# A lower bound from sets of anticommuting Pauli strings: 4 electrons in 4 orbitals of triplet cyanonitrene with its N1–C–N3 angle at 80°

Triplet cyanonitrene (CN₂, SMILES N#C[N], with its heavy atoms numbered from the left), with its N1–C–N3 angle set to 80°. Bond lengths in Å: N1–C, C–N3 1.21. We keep 4 electrons in 4 localized ROHF/cc-pVDZ orbitals of the triplet, and freeze the other 16. Filled in the mean field: 1 = σ(N1–C–N3). Half filled: 2 = p(N1) − p(N3), 3 = sp(N1) − sp(N3). Empty: 4 = σ*(N1–C–N3). Only the repulsion integrals that round to at least 30 millihartree in size are kept, and the mean field of the others is included in h.

H = Σ h_pq E_pq + ½ Σ (pq|rs) (E_pq E_rs − δ_qr E_ps), where E_pq = a†_p↑ a_q↑ + a†_p↓ a_q↓. It is defined by these rounded integrals, in units of 5 millihartree, with h_pq = h_qp and (pq|rs) = (qp|rs) = (rs|pq). Any others are zero.
h11 = −381, h22 = −333, h33 = −290, h44 = −220, h14 = 24
(11|11) = 96, (11|22) = 79, (11|33) = 84, (11|44) = 100, (22|22) = 101, (22|33) = 95, (22|44) = 85, (33|33) = 105, (33|44) = 90, (44|44) = 120
(13|13) = 15, (14|14) = 17, (34|34) = 11
(22|14) = −13, (33|14) = −17
(13|34) = −12

Proved bounds are rounded outwards, and the gaps between them come from the printed numbers. Means, estimates and other approximate numbers below are rounded one at a time, so a list of them can miss its exact total in the last digit, and one that shows as zero may just be small. The bounds and gains that are used to compare choices come from unrounded coefficients, so a proof with rounded ones can differ from them. Choices that are combined are tuned again together, so their gains do not simply add.

The aim is to bound the lowest energy E with two up and two down electrons from below, mainly by using which terms of H anticommute.

## Pauli strings

Give each spin orbital a qubit, and write a string as its 4 up qubits, a dot and its 4 down qubits. The Jordan–Wigner mapping turns an occupation into (1 − Z)/2, and a hop a†_p a_q + a†_q a_p into (XZ…ZX + YZ…ZY)/2, running from p to q. With fixed numbers of up and down electrons, exchanging X and Y in a half that has an even number of each, as all of ours do, leaves a string's mean unchanged, and so does exchanging the two halves, in a ground state that is even or odd under reversing all spins. So we may add up the coefficients of such equivalent strings, and later use whichever of them is convenient. Then E is the mean, in that ground state, of
−607 + 86 ZIII·IIII + 23.5 IZII·IIII − 18.5 IIZI·IIII − 101 IIIZ·IIII + 39.5 ZZII·IIII + 34.5 ZIZI·IIII + 41.5 ZIIZ·IIII + 24 ZIII·ZIII + 39.5 ZIII·IZII + 42 ZIII·IIZI + 50 ZIII·IIIZ + 47.5 IZZI·IIII + 42.5 IZIZ·IIII + 25.25 IZII·IZII + 47.5 IZII·IIZI + 42.5 IZII·IIIZ + 39.5 IIZZ·IIII + 26.25 IIZI·IIZI + 45 IIZI·IIIZ + 30 IIIZ·IIIZ + 5 XZIX·IIII + 13 XIZX·IIII + 13 XZZX·IZII + 17 XZZX·IIZI + 15 XZXI·XZXI − 24 XZXI·IIXX + 17 XZZX·XZZX + 11 IIXX·IIXX

Each string P has P² = 1, so 1 ± P = (1 ± P)²/2 is a square. Bounding every string by itself gives E ≥ −607 − 961 = −1568.

## A trial state

H is small enough to diagonalize numerically, so we use the ground state and its energy to choose a short trial state, allowing up to nine configurations and 36 determinants in all. For an upper bound, mix these configurations, where |2200⟩ means a†_1↑ a†_1↓ a†_2↑ a†_2↓ acting on the vacuum, and so on:
φ1 = |2200⟩
φ2 = |0220⟩
φ3 = |0202⟩
The determinant |2200⟩ has the energy −2·381 − 2·333 + 96 + 101 + 4·79 = −915. By the Slater–Condon rules, the lower triangle of ⟨φi|H + 915|φj⟩ is
φ1: 0
φ2: 15, 255
φ3: 17, 11, 370
Take ψ = 20 φ1 − φ2 − φ3. Then ⟨ψ|H + 915|ψ⟩ = −633 and ⟨ψ|ψ⟩ = 402, so E ≤ −915 − 633/402 ≤ −916.57.

## Using the numbers of electrons

A term c P wastes |c| + c ⟨P⟩, which we work out, like the later slacks and sums of squares, from unrounded means. In ψ, the strings with only Z waste about 539.6, because they can't all take their best signs at once, and the others waste 111.9. But the numbers of electrons are fixed, so
M↑ = ZIII·IIII + IZII·IIII + IIZI·IIII + IIIZ·IIII
is zero. So we can add ½ (M B + B M) for any B, which is the product M B without the pairs of strings that anticommute. Each string in B adds its coefficient to all its products with a single Z, so it can reduce several of them at once. We can also subtract a product (1 ± P)(1 ± P′) of commuting strings, which is a square, and wastes little if one factor nearly vanishes in ψ. We let B have a constant, each single Z and each hop with a nonzero (pq|rr), and allow every product in which P and P′ are single Z, or are ZZ that share a Z. We expect good multiples to cancel the strings whose signs are wrong for ψ, and to leave large ones with the right sign, as the next step will need those. To find the multiples, we don't use ψ, but look ahead, and tune them for a high bound together with sets of anticommuting strings of any size, with a small penalty on the products. We keep those multiples throughout, though others may suit single strings or pairs better. With multiples that were tuned numerically, together with anticommuting sets, adding
M↑ (−3 − 16 ZIII·IIII − 21.5 IZII·IIII − 18.5 IIZI·IIII − 21 IIIZ·IIII − 23.5 IIII·ZIII − 16 IIII·IZII − 18.5 IIII·IIZI − 26.5 IIII·IIIZ − 5 XZZX·IIII)
and subtracting
2(1 + ZIII·IIII)(1 + IZII·IIII) + 0.5(1 + ZIII·IIII)(1 + IIII·ZIII) + 9.25(1 + IZII·IIII)(1 + IIII·IZII) + 5(1 − IIZI·IIII)(1 − IIII·IIZI) + 3.5(1 − IIIZ·IIII)(1 − IIII·IIIZ) + 2.75(1 + IZZI·IIII)(1 + IZII·IIZI)
leaves the constant −707 and these strings.

| string | coefficient | mean in ψ |
| --- | --- | --- |
| ZIII·IIII | 80 | −0.99 |
| IIZI·IIII | −11.5 | 1.00 |
| IIIZ·IIII | −97 | 1.00 |
| ZIIZ·IIII | 4.5 | −1.00 |
| IZZI·IIII | 4.75 | −1.00 |
| IZII·IIZI | 10.25 | −1.00 |
| XIZX·IIII | 8 | 0.00 |
| XZZX·IZII | 13 | 0.00 |
| XZZX·IIZI | 17 | 0.00 |
| XZXI·XZXI | 15 | −0.10 |
| XZXI·IIXX | −24 | 0.00 |
| XZZX·XZZX | 17 | −0.10 |
| IIXX·IIXX | 11 | 0.00 |

The products waste about 0.1. Now the strings with only Z waste about 1.4 and the others 101.9, and bounding each by itself gives E ≥ −707 − 313 = −1020.

## Pairs of anticommuting strings

Two strings anticommute when the number of places at which they have different letters, neither of them I, is odd. If all the strings in A = Σ c P anticommute with each other, their cross terms cancel and A² = Σ c². So for any r ≥ √(Σ c²), r + A ≥ (r + A)²/2r ≥ 0, and the whole set costs r in place of Σ |c|. We take r to be that root, rounded up. A small term x that joins a large term z then adds only about x²/2z. So we expect a string whose mean is small to do best with a partner that is large and already has the right sign. A large string can be divided among several sets, and it is best divided in proportion to the sizes of its partners.

Searching numerically through the 40 inequivalent pairs for the best bound, and then dropping any that add little, gives these.

| set | r | slack in ψ |
| --- | --- | --- |
| −15.1 IIIZ·IIII + 8 XIZX·IIII | 17.09 | 2.07 |
| −24.6 IIIZ·IIII + 13 XZZX·IZII | 27.83 | 3.35 |
| −32.2 IIIZ·IIII + 17 XZZX·IIZI | 36.42 | 4.38 |
| 16.9 ZIII·IIII + 8.9 XZXI·XZXI | 19.11 | 1.49 |
| −11.5 IIZI·IIII + 6.1 XZXI·XZXI | 13.02 | 0.97 |
| 30.9 ZIII·IIII − 16.3 XZXI·IIYY | 34.94 | 4.35 |
| 32.2 ZIII·IIII + 17 XZZX·YZZY | 36.42 | 2.85 |
| −14.5 IIIZ·IIII − 7.7 IIXX·XZXI | 16.42 | 1.99 |
| −10.6 IIIZ·IIII + 5.6 IIXX·IIYY | 11.99 | 1.47 |
| 10.25 IZII·IIZI + 5.4 IIYY·IIXX | 11.59 | 1.42 |

That leaves, outside any set,
4.5 ZIIZ·IIII + 4.75 IZZI·IIII
whose sizes add up to 9.25, with a slack of about 0.05 in ψ.
Hence E ≥ −707 − 17.09 − 27.83 − 36.42 − 19.11 − 13.02 − 34.94 − 36.42 − 16.42 − 11.99 − 11.59 − 9.25 = −941.08.

## Larger sets

The same square shows that the means of anticommuting strings obey the uncertainty relation Σ ⟨P⟩² ≤ 1. The bound above, with its best shares, would be reached if each string had the mean −c/r of its set, or ±1 outside any set. A larger set can help only if those means break the relation. Repeat the numerical search, with sets of any size. Its result includes five larger sets. The table has the three with the largest r, and for comparison four random sets, cut to their three largest strings. The last column is what each would add alone to the pairs' bound (computed, not proved).

| source | strings | means that reach the bound | their sum of squares | the same sum in ψ | gain |
| --- | --- | --- | --- | --- | --- |
| the search | ZIII·IIII, XZZX·IIZI, YZYI·XZXI, YZYI·IIYY | −0.88, −0.47, −0.47, 0.47 | 1.44 | 0.99 | 7.6 |
| the search | IIIZ·IIII, XZZX·IZII, IIXX·XZXI, IIXX·IIYY | 0.88, −0.47, 0.47, −0.47 | 1.44 | 0.99 | 6.7 |
| the search | IIIZ·IIII, XZZX·XZZX, IIXX·YZYI, IIYY·IIXX | 0.88, −0.47, 0.47, −0.47 | 1.44 | 1.00 | 4.8 |
| random | ZIII·IIII, XZXI·XZXI, XZXI·IIYY | −0.88, −0.47, 0.47 | 1.22 | 0.99 | 3.8 |
| random | IIIZ·IIII, IIXX·XZXI, IIXX·IIYY | 0.88, 0.47, −0.47 | 1.22 | 0.99 | 2.4 |
| random | XZZX·IZII, XZXI·XZXI, IIXX·IIYY | −0.47, −0.47, −0.47 | 0.65 | 0.01 | 0.0 |
| random | XZZX·IIZI, YZYI·IIXX, IIYY·YZYI | −0.47, 0.47, 0.47 | 0.65 | 0.00 | 0.0 |

In full, that search gives these sets.

| set | r | slack in ψ |
| --- | --- | --- |
| 54.4 ZIII·IIII + 17 XZZX·IIZI + 10.2 YZYI·XZXI − 7.4 YZYI·IIYY | 58.38 | 3.51 |
| 25.6 ZIII·IIII + 4.8 XZXI·XZXI − 3.5 YZYI·IIYY + 8 XZZX·YZZY | 27.48 | 0.86 |
| −25.9 IIIZ·IIII + 8 XIZX·IIII − 3.5 IIXX·XZXI + 2.9 IIXX·IIYY | 27.49 | 1.73 |
| −42 IIIZ·IIII + 13 XZZX·IZII − 5.7 IIXX·XZXI + 4.8 IIXX·IIYY | 44.6 | 2.83 |
| −29.1 IIIZ·IIII + 9 XZZX·XZZX − 3.9 IIXX·YZYI + 3.3 IIYY·IIXX | 30.89 | 1.06 |

That leaves, outside any set,
−11.5 IIZI·IIII + 4.5 ZIIZ·IIII + 4.75 IZZI·IIII + 10.25 IZII·IIZI
whose sizes add up to 31, with a slack of about 0.15 in ψ.
Hence E ≥ −707 − 58.38 − 27.48 − 27.49 − 44.6 − 30.89 − 31 = −926.84.

## Result

So −926.84 ≤ E ≤ −916.57 is proved for this Hamiltonian. The window is 10.27 wide (about 51 millihartree). Diagonalizing in floating point gives E ≈ −916.61, which isn't part of the proof.

# The same method for 4 electrons in 4 orbitals of triplet cyanonitrene with its N1–C–N3 angle at 100°

Triplet cyanonitrene (CN₂, SMILES N#C[N], with its heavy atoms numbered from the left), with its N1–C–N3 angle set to 100°. It lies in the yz plane. Bond lengths in Å: N1–C, C–N3 1.21. We keep 4 electrons in 4 localized ROHF/cc-pVDZ orbitals of the triplet, and freeze the other 16. Filled in the mean field: 1 = σ(N1–C–N3). Half filled: 2 = px(N1) − px(N3), 3 = p(N1) + p(N3). Empty: 4 = σ*(N1–C–N3). Only the repulsion integrals that round to at least 30 millihartree in size are kept, and the mean field of the others is included in h.

H = Σ h_pq E_pq + ½ Σ (pq|rs) (E_pq E_rs − δ_qr E_ps), where E_pq = a†_p↑ a_q↑ + a†_p↓ a_q↓. It is defined by these rounded integrals, in units of 5 millihartree, with h_pq = h_qp and (pq|rs) = (qp|rs) = (rs|pq). Any others are zero.
h11 = −368, h22 = −334, h33 = −311, h44 = −210, h14 = −10
(11|11) = 94, (11|22) = 78, (11|33) = 84, (11|44) = 98, (22|22) = 97, (22|33) = 92, (22|44) = 86, (33|33) = 102, (33|44) = 92, (44|44) = 118
(13|13) = 20, (14|14) = 17, (34|34) = 17
(11|14) = −6, (22|14) = 10, (33|14) = 14
(13|34) = 17

The aim is to bound the lowest energy E with two up and two down electrons from below, mainly by using which terms of H anticommute.

## Pauli strings

Give each spin orbital a qubit, and write a string as its 4 up qubits, a dot and its 4 down qubits. With fixed numbers of up and down electrons, exchanging X and Y in a half that has an even number of each, as all of ours do, leaves a string's mean unchanged, and so does exchanging the two halves, in a ground state that is even or odd under reversing all spins. So we may add up the coefficients of such equivalent strings, and later use whichever of them is convenient. Then E is the mean, in that ground state, of
−617.25 + 79.5 ZIII·IIII + 29.5 IZII·IIII + 10.5 IIZI·IIII − 108 IIIZ·IIII + 39 ZZII·IIII + 32 ZIZI·IIII + 40.5 ZIIZ·IIII + 23.5 ZIII·ZIII + 39 ZIII·IZII + 42 ZIII·IIZI + 49 ZIII·IIIZ + 46 IZZI·IIII + 43 IZIZ·IIII + 24.25 IZII·IZII + 46 IZII·IIZI + 43 IZII·IIIZ + 37.5 IIZZ·IIII + 25.5 IIZI·IIZI + 46 IIZI·IIIZ + 29.5 IIIZ·IIIZ + 3 XZIX·IIII − 10 XIZX·IIII + 5 XZZX·IIII + 6 XZZX·ZIII − 10 XZZX·IZII − 14 XZZX·IIZI + 20 XZXI·XZXI + 34 XZXI·IIXX + 17 XZZX·XZZX + 17 IIXX·IIXX

Bounding every string by itself gives E ≥ −617.25 − 969.25 = −1586.5.

## A trial state

H is small enough to diagonalize numerically, so we use the ground state and its energy to choose a short trial state, allowing up to nine configurations and 36 determinants in all. For an upper bound, mix these configurations, where |2200⟩ means a†_1↑ a†_1↓ a†_2↑ a†_2↓ acting on the vacuum, and so on:
φ1 = |2200⟩
φ2 = |0220⟩
φ3 = |0202⟩
The determinant |2200⟩ has the energy −2·368 − 2·334 + 94 + 97 + 4·78 = −901. By the Slater–Condon rules, the lower triangle of ⟨φi|H + 901|φj⟩ is
φ1: 0
φ2: 20, 178
φ3: 17, 17, 372
Take ψ = 20 φ1 − 2 φ2 − φ3. Then ⟨ψ|H + 901|ψ⟩ = −1128 and ⟨ψ|ψ⟩ = 405, so E ≤ −901 − 1128/405 ≤ −903.78.

## Using the numbers of electrons

A term c P wastes |c| + c ⟨P⟩, which we work out, like the later slacks and sums of squares, from unrounded means. In ψ, the strings with only Z waste about 552.2, because they can't all take their best signs at once, and the others waste 130.5. But the numbers of electrons are fixed, so
M↑ = ZIII·IIII + IZII·IIII + IIZI·IIII + IIIZ·IIII
is zero. So we can add ½ (M B + B M) for any B, which is the product M B without the pairs of strings that anticommute. With multiples that were tuned numerically, together with anticommuting sets, adding
M↑ (−15.5 − 14 ZIII·IIII − 23.5 IZII·IIII − 18 IIZI·IIII − 19.5 IIIZ·IIII − 21 IIII·ZIII − 20.5 IIII·IZII − 21 IIII·IIZI − 27.5 IIII·IIIZ)
and subtracting
1.5(1 + ZIII·IIII)(1 + IZII·IIII) + 2(1 + ZIII·IIII)(1 + IIII·ZIII) + 3.75(1 + IZII·IIII)(1 + IIII·IZII) + 5(1 + IZII·IIII)(1 − IIII·IIIZ) + 2(1 − IIIZ·IIII)(1 − IIII·IIIZ) + 0.5(1 + ZIIZ·IIII)(1 + ZIII·ZIII) + 4.5(1 + IZZI·IIII)(1 + IZII·IIZI)
leaves the constant −711.5 and these strings.

| string | coefficient | mean in ψ |
| --- | --- | --- |
| ZIII·IIII | 58.5 | −0.98 |
| IIZI·IIII | −5 | 0.98 |
| IIIZ·IIII | −114.5 | 1.00 |
| ZIIZ·IIII | 6.5 | −0.98 |
| ZIII·IZII | −2.5 | 0.98 |
| IIZI·IIIZ | −2.5 | 0.98 |
| XZIX·IIII | 3 | 0.00 |
| XIZX·IIII | −10 | 0.00 |
| XZZX·IIII | 5 | 0.00 |
| XZZX·ZIII | 6 | 0.00 |
| XZZX·IZII | −10 | 0.00 |
| XZZX·IIZI | −14 | 0.00 |
| XZXI·XZXI | 20 | −0.20 |
| XZXI·IIXX | 34 | 0.00 |
| XZZX·XZZX | 17 | −0.10 |
| IIXX·IIXX | 17 | 0.01 |

The products waste about 0.3. Now the strings with only Z waste about 2.4 and the others 130.5, and bounding each by itself gives E ≥ −711.5 − 325.5 = −1037.

## Pairs of anticommuting strings

Searching numerically through the 73 inequivalent pairs for the best bound, and then dropping any that add little, gives these.

| set | r | slack in ψ |
| --- | --- | --- |
| −3.9 IIIZ·IIII + 3 XZIX·IIII | 4.93 | 1.05 |
| −13 IIIZ·IIII − 10 XIZX·IIII | 16.41 | 3.47 |
| −6.5 IIIZ·IIII + 5 XZZX·IIII | 8.21 | 1.74 |
| −7.8 IIIZ·IIII + 6 XZZX·ZIII | 9.85 | 2.09 |
| 14.8 ZIII·IIII − 10 XZZX·IZII | 17.87 | 3.44 |
| 20.7 ZIII·IIII − 14 XZZX·IIZI | 24.99 | 4.80 |
| 6.5 ZIIZ·IIII + 4.4 XZXI·XZXI | 7.85 | 0.61 |
| 23 ZIII·IIII + 15.6 YZYI·XZXI | 27.8 | 2.29 |
| −22.1 IIIZ·IIII + 17 XZZX·XZZX | 27.89 | 4.22 |
| −44.1 IIIZ·IIII + 34 IIYY·XZXI | 55.69 | 11.81 |
| −5 IIZI·IIII + 3.8 IIYY·IIXX | 6.29 | 1.43 |
| −17.1 IIIZ·IIII + 13.2 IIYY·IIYY | 21.61 | 4.72 |

That leaves, outside any set,
−2.5 ZIII·IZII − 2.5 IIZI·IIIZ
whose sizes add up to 5, with a slack of about 0.12 in ψ.
Hence E ≥ −711.5 − 4.93 − 16.41 − 8.21 − 9.85 − 17.87 − 24.99 − 7.85 − 27.8 − 27.89 − 55.69 − 6.29 − 21.61 − 5 = −945.89.

## Larger sets

Repeat the numerical search, with sets of any size. Its result includes seven larger sets. The table has the three with the largest r, and for comparison four random sets, cut to their three largest strings. The last column is what each would add alone to the pairs' bound (computed, not proved).

| source | strings | means that reach the bound | their sum of squares | the same sum in ψ | gain |
| --- | --- | --- | --- | --- | --- |
| the search | IIIZ·IIII, XZZX·ZIII, XZZX·XZZX, IIYY·XZXI, IIXX·IIYY | 0.79, −0.61, −0.61, −0.61, −0.61 | 2.12 | 1.00 | 16.6 |
| the search | ZIII·IIII, XZZX·IIZI, YZYI·XZXI, YZYI·IIYY | −0.83, 0.56, −0.56, −0.61 | 1.69 | 0.99 | 12.5 |
| the search | IIIZ·IIII, XIZX·IIII, IIXX·XZXI, IIXX·IIYY | 0.79, 0.61, −0.61, −0.61 | 1.74 | 0.99 | 11.6 |
| random | ZIII·IIII, YZYI·XZXI, YZYI·IIYY | −0.83, −0.56, −0.61 | 1.37 | 0.99 | 5.5 |
| random | IIIZ·IIII, IIYY·XZXI, IIYY·IIYY | 0.79, −0.61, −0.61 | 1.37 | 0.99 | 6.8 |
| random | XIZX·IIII, XZXI·IIYY, IIXX·XZXI | 0.61, −0.61, −0.61 | 1.12 | 0.00 | 0.1 |
| random | ZIII·XZZX, XZXI·YZYI, IIXX·IIXX | −0.61, −0.56, −0.61 | 1.06 | 0.04 | 0.0 |

In full, that search gives these sets.

| set | r | slack in ψ |
| --- | --- | --- |
| 24.4 ZIII·IIII − 10 XZZX·IZII + 7.5 XZXI·XZXI + 4.6 XZXI·IIYY | 27.8 | 2.52 |
| 34.1 ZIII·IIII − 14 XZZX·IIZI + 10.6 YZYI·XZXI + 6.5 YZYI·IIYY | 38.91 | 3.56 |
| −31.8 IIIZ·IIII − 10 XIZX·IIII + 5.7 IIXX·XZXI + 4.5 IIXX·IIYY | 34.12 | 2.52 |
| −15.9 IIIZ·IIII + 5 XZZX·IIII + 2.8 IIXX·XZXI + 2.2 IIXX·IIYY | 17.05 | 1.25 |
| −57.3 IIIZ·IIII + 6 XZZX·ZIII + 17 XZZX·XZZX + 10.3 IIYY·XZXI + 8.1 IIXX·IIYY | 61.49 | 2.87 |
| 6.5 ZIIZ·IIII + 1.9 XZXI·XZXI + 1.2 XZXI·IIYY + 1.2 IIYY·YZYI + 0.9 IIYY·IIXX | 7.04 | 0.30 |
| −9.5 IIIZ·IIII + 3 XZIX·IIII + 1.7 IIYY·XZXI + 1.3 IIYY·IIYY | 10.19 | 0.75 |

That leaves, outside any set,
−5 IIZI·IIII − 2.5 ZIII·IZII − 2.5 IIZI·IIIZ
whose sizes add up to 10, with a slack of about 0.22 in ψ.
Hence E ≥ −711.5 − 27.8 − 38.91 − 34.12 − 17.05 − 61.49 − 7.04 − 10.19 − 10 = −918.1.

## Result

So −918.10 ≤ E ≤ −903.78 is proved for this Hamiltonian. The window is 14.32 wide (about 72 millihartree). Diagonalizing in floating point gives E ≈ −903.86, which isn't part of the proof.

# The same method for 4 electrons in 4 orbitals of triplet cyanonitrene with its N1–C–N3 angle at 120°

Triplet cyanonitrene (CN₂, SMILES N#C[N], with its heavy atoms numbered from the left), with its N1–C–N3 angle set to 120°. It lies in the yz plane. Bond lengths in Å: N1–C, C–N3 1.21. We keep 4 electrons in 4 localized ROHF/cc-pVDZ orbitals of the triplet, and freeze the other 16. Filled in the mean field: 1 = σ(N1–C–N3). Half filled: 2 = px(N1) − px(N3), 3 = p(N1) + p(N3). Empty: 4 = σ*(N1–C–N3). Only the repulsion integrals that round to at least 30 millihartree in size are kept, and the mean field of the others is included in h.

H = Σ h_pq E_pq + ½ Σ (pq|rs) (E_pq E_rs − δ_qr E_ps), where E_pq = a†_p↑ a_q↑ + a†_p↓ a_q↓. It is defined by these rounded integrals, in units of 5 millihartree, with h_pq = h_qp and (pq|rs) = (qp|rs) = (rs|pq). Any others are zero.
h11 = −361, h22 = −335, h33 = −315, h44 = −228, h14 = −3
(11|11) = 92, (11|22) = 78, (11|33) = 83, (11|44) = 97, (22|22) = 94, (22|33) = 88, (22|44) = 85, (33|33) = 97, (33|44) = 90, (44|44) = 110
(13|13) = 23, (14|14) = 19, (34|34) = 22
(11|14) = −7, (22|14) = 9, (33|14) = 12, (44|14) = −7
(13|34) = 21

The aim is to bound the lowest energy E with two up and two down electrons from below, mainly by using which terms of H anticommute.

## Pauli strings

Give each spin orbital a qubit, and write a string as its 4 up qubits, a dot and its 4 down qubits. With fixed numbers of up and down electrons, exchanging X and Y in a half that has an even number of each, as all of ours do, leaves a string's mean unchanged, and so does exchanging the two halves, in a ground state that is even or odd under reversing all spins. So we may add up the coefficients of such equivalent strings, and later use whichever of them is convenient. Then E is the mean, in that ground state, of
−651.75 + 78 ZIII·IIII + 37 IZII·IIII + 28 IIZI·IIII − 78.5 IIIZ·IIII + 39 ZZII·IIII + 30 ZIZI·IIII + 39 ZIIZ·IIII + 23 ZIII·ZIII + 39 ZIII·IZII + 41.5 ZIII·IIZI + 48.5 ZIII·IIIZ + 44 IZZI·IIII + 42.5 IZIZ·IIII + 23.5 IZII·IZII + 44 IZII·IIZI + 42.5 IZII·IIIZ + 34 IIZZ·IIII + 24.25 IIZI·IIZI + 45 IIZI·IIIZ + 27.5 IIIZ·IIIZ + 9 XZIX·IIII − 9 XIZX·IIII + XZZX·IIII + 7 XZZX·ZIII − 9 XZZX·IZII − 12 XZZX·IIZI + 7 XZZX·IIIZ + 23 XZXI·XZXI + 42 XZXI·IIXX + 19 XZZX·XZZX + 22 IIXX·IIXX

Bounding every string by itself gives E ≥ −651.75 − 968.75 = −1620.5.

## A trial state

H is small enough to diagonalize numerically, so we use the ground state and its energy to choose a short trial state, allowing up to nine configurations and 36 determinants in all. For an upper bound, mix these configurations, where |2200⟩ means a†_1↑ a†_1↓ a†_2↑ a†_2↓ acting on the vacuum, and so on:
φ1 = |2200⟩
φ2 = |0220⟩
φ3 = |0202⟩
The determinant |2200⟩ has the energy −2·361 − 2·335 + 92 + 94 + 4·78 = −894. By the Slater–Condon rules, the lower triangle of ⟨φi|H + 894|φj⟩ is
φ1: 0
φ2: 23, 137
φ3: 19, 22, 312
Take ψ = 20 φ1 − 3 φ2 − φ3. Then ⟨ψ|H + 894|ψ⟩ = −1843 and ⟨ψ|ψ⟩ = 410, so E ≤ −894 − 1843/410 ≤ −898.49.

## Using the numbers of electrons

A term c P wastes |c| + c ⟨P⟩, which we work out, like the later slacks and sums of squares, from unrounded means. In ψ, the strings with only Z waste about 570.3, and the others waste 151.7. But the numbers of electrons are fixed, so
M↑ = ZIII·IIII + IZII·IIII + IIZI·IIII + IIIZ·IIII
is zero. So we can add ½ (M B + B M) for any B, which is the product M B without the pairs of strings that anticommute. With multiples that were tuned numerically, together with anticommuting sets, adding
M↑ (−31 − 12.25 ZIII·IIII − 26.25 IZII·IIII − 17.75 IIZI·IIII − 16.25 IIIZ·IIII − 18.25 IIII·ZIII − 20.75 IIII·IZII − 23.25 IIII·IIZI − 21.75 IIII·IIIZ + 9 IIII·XZZX)
and subtracting
0.5(1 + ZIII·IIII)(1 + IZII·IIII) + 4.75(1 + ZIII·IIII)(1 + IIII·ZIII) + 2.75(1 + IZII·IIII)(1 + IIII·IZII) + (1 − IIZI·IIII)(1 − IIII·IIZI) + 5.75(1 − IIIZ·IIII)(1 − IIII·IIIZ)
leaves the constant −739 and these strings.

| string | coefficient | mean in ψ |
| --- | --- | --- |
| ZIII·IIII | 37 | −0.95 |
| IIZI·IIII | −1 | 0.96 |
| IIIZ·IIII | −98 | 1.00 |
| ZIIZ·IIII | 10.5 | −0.96 |
| ZIII·IIIZ | 8.5 | −0.96 |
| XZIX·IIII | 9 | 0.00 |
| XIZX·IIII | −9 | 0.00 |
| XZZX·IIII | 1 | 0.00 |
| XZZX·ZIII | 16 | 0.00 |
| XZZX·IIZI | −3 | 0.00 |
| XZZX·IIIZ | 16 | 0.00 |
| XZXI·XZXI | 23 | −0.29 |
| XZXI·IIXX | 42 | 0.00 |
| XZZX·XZZX | 19 | −0.10 |
| IIXX·IIXX | 22 | 0.01 |

The products waste about 0.6. Now the strings with only Z waste about 3.2 and the others 151.7, and bounding each by itself gives E ≥ −739 − 315 = −1054.

## Pairs of anticommuting strings

Searching numerically through the 67 inequivalent pairs for the best bound, and then dropping any that add little, gives these.

| set | r | slack in ψ |
| --- | --- | --- |
| −8.7 IIIZ·IIII + 9 XZIX·IIII | 12.52 | 3.86 |
| −8.7 IIIZ·IIII − 9 XIZX·IIII | 12.52 | 3.86 |
| 7.8 ZIII·IIII + 7.7 XZZX·ZIII | 10.97 | 3.55 |
| 16.3 ZIII·IIII + 16 XZZX·IIIZ | 22.85 | 7.35 |
| 8.5 ZIII·IIIZ + 8.3 ZIII·XZZX | 11.89 | 3.76 |
| 10.5 ZIIZ·IIII + 10.3 XZXI·XZXI | 14.71 | 1.66 |
| 12.9 ZIII·IIII + 12.7 YZYI·XZXI | 18.11 | 2.12 |
| −18.4 IIIZ·IIII + 19 XZZX·XZZX | 26.45 | 6.29 |
| −40.9 IIIZ·IIII + 42 IIYY·XZXI | 58.63 | 17.93 |
| −21.3 IIIZ·IIII + 22 IIYY·IIYY | 30.63 | 9.76 |

That leaves, outside any set,
−IIZI·IIII + XZZX·IIII − 3 XZZX·IIZI
whose sizes add up to 5, with a slack of about 4.04 in ψ.
Hence E ≥ −739 − 12.52 − 12.52 − 10.97 − 22.85 − 11.89 − 14.71 − 18.11 − 26.45 − 58.63 − 30.63 − 5 = −963.28.

## Larger sets

Repeat the numerical search, with sets of any size. Its result includes seven larger sets. The table has the three with the largest r, and for comparison four random sets, cut to their three largest strings. The last column is what each would add alone to the pairs' bound (computed, not proved).

| source | strings | means that reach the bound | their sum of squares | the same sum in ψ | gain |
| --- | --- | --- | --- | --- | --- |
| the search | IIIZ·IIII, XZZX·ZIII, XZZX·XZZX, IIYY·XZXI, IIXX·IIYY | 0.70, −0.70, −0.72, −0.72, −0.72 | 2.52 | 1.00 | 28.1 |
| the search | ZIII·IIII, XZZX·IIIZ, XZXI·XZXI, YZYI·IIYY, XZZX·YZZY | −0.71, −0.70, −0.70, −0.72, −0.72 | 2.52 | 1.00 | 22.4 |
| the search | IIIZ·IIII, XZIX·IIII, IIYY·XZXI, IIYY·IIYY | 0.70, −0.72, −0.72, −0.72 | 2.03 | 0.99 | 16.6 |
| random | ZIII·IIII, XZXI·XZXI, XZXI·IIYY | −0.71, −0.70, −0.72 | 1.52 | 0.99 | 6.1 |
| random | XZZX·ZIII, YZYI·YZYI, IIXX·IIYY | −0.70, −0.70, −0.72 | 1.50 | 0.09 | 2.3 |
| random | IIIZ·XZZX, XZXI·XZXI, IIXX·IIYY | −0.70, −0.70, −0.72 | 1.50 | 0.09 | 2.3 |
| random | IIIZ·XZZX, XZXI·IIXX, IIXX·YZYI | −0.70, −0.72, −0.72 | 1.52 | 0.00 | 3.4 |

In full, that search gives these sets.

| set | r | slack in ψ |
| --- | --- | --- |
| 9.2 ZIII·IIII − 4.5 XIZX·IIII + 3.8 XZXI·XZXI + 2.7 XZXI·IIYY | 11.26 | 1.40 |
| 27.8 ZIII·IIII + 12 XZZX·IIIZ + 11.3 XZXI·XZXI + 8 YZYI·IIYY + 6.3 XZZX·YZZY | 33.89 | 3.52 |
| 8.5 ZIII·IIIZ − 4.5 XIZX·IIII + 4 IIIZ·XZZX + 3.8 XZXI·XZXI + 1.9 IIXX·IIYY | 11.25 | 2.04 |
| −61.7 IIIZ·IIII + 16 XZZX·ZIII + 12.7 XZZX·XZZX + 16 IIYY·XZXI + 11.4 IIXX·IIYY | 67.9 | 5.43 |
| 10.5 ZIIZ·IIII + 4.1 XZXI·XZXI + 2.9 XZXI·IIYY + 2.9 IIYY·YZYI + 2 IIYY·IIXX | 12.17 | 0.96 |
| −27.2 IIIZ·IIII + 9 XZIX·IIII + 7.1 IIYY·XZXI + 5 IIYY·IIYY | 29.94 | 2.95 |
| −9.1 IIIZ·IIII − 3 XZZX·IIZI + 2.4 IIYY·XZXI + 1.7 IIYY·IIYY | 10.03 | 1.00 |

That leaves, outside any set,
−IIZI·IIII + XZZX·IIII
whose sizes add up to 2, with a slack of about 1.04 in ψ.
Hence E ≥ −739 − 11.26 − 33.89 − 11.25 − 67.9 − 12.17 − 29.94 − 10.03 − 2 = −917.44.

## Result

So −917.44 ≤ E ≤ −898.49 is proved for this Hamiltonian. The window is 18.95 wide (about 95 millihartree). Diagonalizing in floating point gives E ≈ −898.72, which isn't part of the proof.